Which solvable potential comes closest to a potential that changes its power in two dimensions?

In the continuum in two dimensions, H = −∇² + V(r) (ħ = 1, mass ½), with V(r) = 30r²/√(1 + r²). With n radial nodes, bound the levels (n = 0, |m| = 1), (n = 1, m = 0), (n = 0, |m| = 2) and (n = 1, |m| = 1) by pointwise comparison with solvable potentials. Errors, in brackets, are relative to the kinetic energy.

Bounds are rounded outwards (lower ones down, upper ones up). Errors and the gap come from the printed numbers.

Let U be V plus the centrifugal term. If U − W ≥ c everywhere, min–max puts each level above c plus W's level, and U − W ≤ c puts it below. Each c is proved in interval arithmetic, for rounded parameters. Only some of the forms tried are listed. On each side the last is the best, leaving aside any that barely improves on a simpler one. Errors are measured from the middle of the node count's interval.

For n = 0, |m| = 1, U = 30r²/√(1 + r²) + 0.75/r², and a validated node count gives 19.4904 < E < 19.4905, with a kinetic energy near 8.76.
- The Coulomb form, W = s(s − 1)/r² − b/r, has the level −b²/(2n + 2s)². With s = 1.5 and b = 8.05: W = 0.75/r² − 8.05/r and U − W ≥ 22.583, tightest at r ≈ 0.56. Adding −(8.05/3)² ≈ −7.200 gives E ≥ 15.38 (47%).
- The Pöschl–Teller form, W = α²s(s − 1)/sinh²(αr) − α²b(b + 1) sech²(αr), has the level −α²(b − s − 2n)² if b > s + 2n. With α = 0.69, s = 1.49 and b = 10.6: W = 0.34760061/sinh²(0.69r) − 58.541256 sech²(0.69r) and U − W ≥ 58.9082, tightest at r ≈ 0.88. Adding −(0.69·9.11)² ≈ −39.5125 gives E ≥ 19.395 (1.1%).
- From below, the search found no gain from moving s away from 1.5 in the Coulomb form.
- The oscillator form, W = s(s − 1)/r² + b²r², has the level b(4n + 2s + 1). With s = 1.5 and b = 4.62: W = 0.75/r² + 21.3444r² and U − W ≤ 1.61, tightest at r ≈ 0.65. Adding 4.62·4 ≈ 18.480 gives E ≤ 20.09 (6.8%).
- From above, the search found no gain from moving s away from 1.5 in the oscillator form.
The gap is 7.9%. This is how far the two best curves lie from U:
r | 0.22 | 0.39 | 0.61 | 0.88 | 1.2
probability inside r | 2% | 15% | 49% | 85% | 98%
Pöschl–Teller, below | 0.25 | 0.09 | 0.07 | 0.0001 | 0.38
oscillator, above | 1.22 | 0.61 | 0.02 | 0.70 | 4.69

For n = 1, m = 0, U = 30r²/√(1 + r²) − 0.25/r², and a validated node count gives 27.637 < E < 27.638, with a kinetic energy near 11.9.
- Pöschl–Teller, with α = 0.66, s = 0.5 and b = 11.6: W = −0.1089/sinh²(0.66r) − 63.667296 sech²(0.66r) and U − W ≥ 63.528, tightest at r ≈ 1.1. Adding −(0.66·9.1)² ≈ −36.072 gives E ≥ 27.45 (1.6%).
- Oscillator, with s = 0.5 and b = 4.29: W = −0.25/r² + 18.4041r² and U − W ≤ 3.23, tightest at r ≈ 0.83. Adding 4.29·6 ≈ 25.74 gives E ≤ 29.0 (11%).

For n = 0, |m| = 2, U = 30r²/√(1 + r²) + 3.75/r², and a validated node count gives 28.2185 < E < 28.2186, with a kinetic energy near 12.3.
- Coulomb, with s = 2.5 and b = 16.7: W = 3.75/r² − 16.7/r and U − W ≥ 35.76, tightest at r ≈ 0.75. Adding −(16.7/5)² ≈ −11.16 gives E ≥ 24.6 (29%).
- Pöschl–Teller, with α = 0.61, s = 2.47 and b = 13: W = 1.35105789/sinh²(0.61r) − 67.7222 sech²(0.61r) and U − W ≥ 69.4192, tightest at r ≈ 0.51 and 1.0. Adding −(0.61·10.53)² ≈ −41.2588 gives E ≥ 28.160 (0.48%).
- Oscillator, with s = 2.5 and b = 4.27: W = 3.75/r² + 18.2329r² and U − W ≤ 3.344, tightest at r ≈ 0.84. Adding 4.27·6 ≈ 25.620 gives E ≤ 28.97 (6.1%).
- The trigonometric Rosen–Morse form, W = s(s − 1)α²/sin²(αr) − bα cot(αr), has the level −b²/(2n + 2s)² + α²(n + s)² inside a wall at π/α. With α = 1.3, s = 3.34 and b = 18.6: W = 13.208364/sin²(1.3r) − 24.18 cot(1.3r) and U − W ≤ 17.478, tightest at r ≈ 0.53 and 1.1. Adding 4.342² − (18.6/6.68)² ≈ 11.100 gives E ≤ 28.58 (2.9%).

For n = 1, |m| = 1, U = 30r²/√(1 + r²) + 0.75/r², and a validated node count gives 35.414 < E < 35.415, with a kinetic energy near 14.8.
- Pöschl–Teller, with α = 0.6, s = 1.49 and b = 13.6: W = 0.262836/sinh²(0.6r) − 71.4816 sech²(0.6r) and U − W ≥ 72.018, tightest at r ≈ 1.2. Adding −(0.6·10.11)² ≈ −36.796 gives E ≥ 35.22 (1.3%).
- Oscillator, with s = 1.5 and b = 3.98: W = 0.75/r² + 15.8404r² and U − W ≤ 5.38, tightest at r ≈ 1.0. Adding 3.98·8 ≈ 31.84 gives E ≤ 37.3 (13%).
- Trigonometric Rosen–Morse, with α = 1.4, s = 2.29 and b = 14: W = 5.790036/sin²(1.4r) − 19.6 cot(1.4r) and U − W ≤ 20.24, tightest at r ≈ 0.34 and 1.3. Adding 4.606² − (14/6.58)² ≈ 16.69 gives E ≤ 37.0 (11%).

By these comparisons, the step from (n = 0, |m| = 1) up to (n = 1, m = 0) is between 7.3 and 9.7, which proves their order.